Enclosing the natural occupation numbers of OF⁻

OF⁻ has a bond of 1.52 Å, with z pointing from O to F. Ĥ is the Coulomb Hamiltonian of 10 electrons (8 more are frozen) in 8 orbitals: 1π⁴ 5σ² 2π⁴ of Hartree–Fock (RHF) in aug-cc-pVDZ, and the span of their 3 most occupied MP2 natural virtuals. Its rounded integrals define a finite-basis problem, not the continuum one. Energies are in mEh, with totals counted from E(RHF) = −174.180 Eh. The Fock levels are 1π −355 (85% on F), 5σ −311 (69% on F), 2π −172 (85% on O), 6σ 664 (70% on O) and 3π 1255. Percentages are uncertified weights of orbitals on atoms and, below, of vectors in excitations i → a of the RHF determinant (only the largest are listed).

ψ is the lowest of 326 ¹A₁ states (in C₂v), and n₁ ≥ … ≥ n₈ are the eigenvalues of its spin-summed one-electron density matrix. Given sharp floors L under its energy and β under the next level, bound them from the energies E and occupations of trial states φ: the normalized Møller–Plesset wavefunctions through a given order. Bounds are rounded outwards. Widths are taken from the printed bounds; other table entries, intermediate steps and diagnostics use unrounded values.

As an exception, sums of occupations come from their rounded bounds. The margin (±) from Weyl's inequality is rounded up.

The second ¹A₁ level (70% 2π² → 6σ²), rounded down, is β = 523. A verified Cholesky factorization of Ĥ − β plus a rank-one term proves that only ψ lies below it (this step needs the whole matrix, and is not timed below). A converged Temple bound gives L ≈ −93.1023. By Eckart, the angle between φ and ψ has sin²θ ≤ (E − L)/(β − L). Half of any orbital's occupation is a probability, sin²α, and no measurement separates two states by more than their angle, so α moves by at most θ. By min–max this holds for each n_k.

Order 1 lies 9.2122 above L, so θ ≤ arcsin √(9.2122/616.102) ≈ 0.1226. Its n₆ = 0.0392 has α = 0.1405, so ψ's lies between 2 sin²(0.1405 − θ) and 2 sin²(0.1405 + θ), in [0.0006, 0.1353]. Its n₅ = 1.9622 has α = 1.4329, so ψ's lies between 2 sin²(1.4329 − θ) and 2 sin²(1.4329 + θ), in [1.867, 2]. Weyl's inequality with the trace distance gives only n₆ = 0.0392 ± 0.245, which does not even prove it positive. The last column divides by the uncertified true n₆ = 0.0593.
φ | dimension | ms to find φ | E − L | θ ≤ | true θ (uncertified) | n₅ of φ | of ψ | n₆ of φ | of ψ | width/n₆
RHF | 1 | <0.1 | 93.1 | 0.400 | 0.22 | 2 | [1.697, 2] | 0 | [0, 0.303] | 5.1
order 1 | 43 | 0.3 | 9.21 | 0.123 | 0.073 | 1.9622 | [1.867, 2] | 0.0392 | [0.0006, 0.1353] | 2.3
order 2 | 249 | 0.4 | 1.56 | 0.0505 | 0.027 | 1.9527 | [1.917, 1.979] | 0.0500 | [0.023, 0.087] | 1.1
order 3 | 326 | 0.5 | 0.406 | 0.0257 | 0.013 | 1.9465 | [1.928, 1.962] | 0.0568 | [0.041, 0.076] | 0.59
order 4 | 326 | 0.6 | 0.124 | 0.0142 | 0.0062 | 1.9460 | [1.936, 1.955] | 0.0577 | [0.048, 0.068] | 0.34
order 6 | 326 | 0.8 | 0.0137 | 0.00473 | 0.0019 | 1.9451 | [1.9419, 1.9482] | 0.0590 | [0.0558, 0.0623] | 0.11
order 8 | 326 | 1 | 0.00158 | 0.00161 | 0.00067 | 1.9449 | [1.9438, 1.9460] | 0.0592 | [0.0581, 0.0604] | 0.039

With order 8's θ ≤ 0.00161:
occupation | φ's natural orbital | in φ | α | in ψ
n₁, n₂ | 91% 1π | 1.9954 | 1.5228 | [1.99507, 1.99570]
n₃, n₄ | 91% 2π | 1.9864 | 1.4882 | [1.9858, 1.9870]
n₅ | 100% 5σ | 1.9449 | 1.4041 | [1.9438, 1.9460]
n₆ | 100% 6σ | 0.0592 | 0.1729 | [0.0581, 0.0604]
n₇, n₈ | 100% 3π | 0.0161 | 0.0900 | [0.0155, 0.0168]

The weak occupations, from n₆ on, add up to [0.0891, 0.0940], while 10 less the others gives [0.0886, 0.0945]. Between 0.02 and 1.98, a common rule for choosing active orbitals, lie n₅ to n₆, and provably no others. Lowering L by 0.1 would widen n₆ to [0.050, 0.069], by 1 to [0.034, 0.090] and by 10 to [0.004, 0.175].

Varying O–F, with new orbitals, order 8 gives:
O–F | E − L | β − L | θ ≤ | n₅ of φ | of ψ | n₆ of φ | of ψ
1.30 Å | 5.95×10⁻⁵ | 858 | 0.000264 | 1.9673 (5σ) | [1.96717, 1.96745] | 0.0355 (6σ) | [0.03532, 0.03561]
1.52 Å | 0.00158 | 616 | 0.00161 | 1.9449 (5σ) | [1.9438, 1.9460] | 0.0592 (6σ) | [0.0581, 0.0604]
1.80 Å | 0.00469 | 528 | 0.00298 | 1.9415 (5σ) | [1.9395, 1.9436] | 0.0621 (6σ) | [0.0600, 0.0643]
2.10 Å | 0.00339 | 539 | 0.00251 | 1.9561 (5σ) | [1.9545, 1.9576] | 0.0453 (6σ) | [0.0438, 0.0469]
2.40 Å | 0.000469 | 653 | 0.000848 | 1.9667 (5σ) | [1.96630, 1.96718] | 0.0336 (6σ) | [0.03318, 0.03406]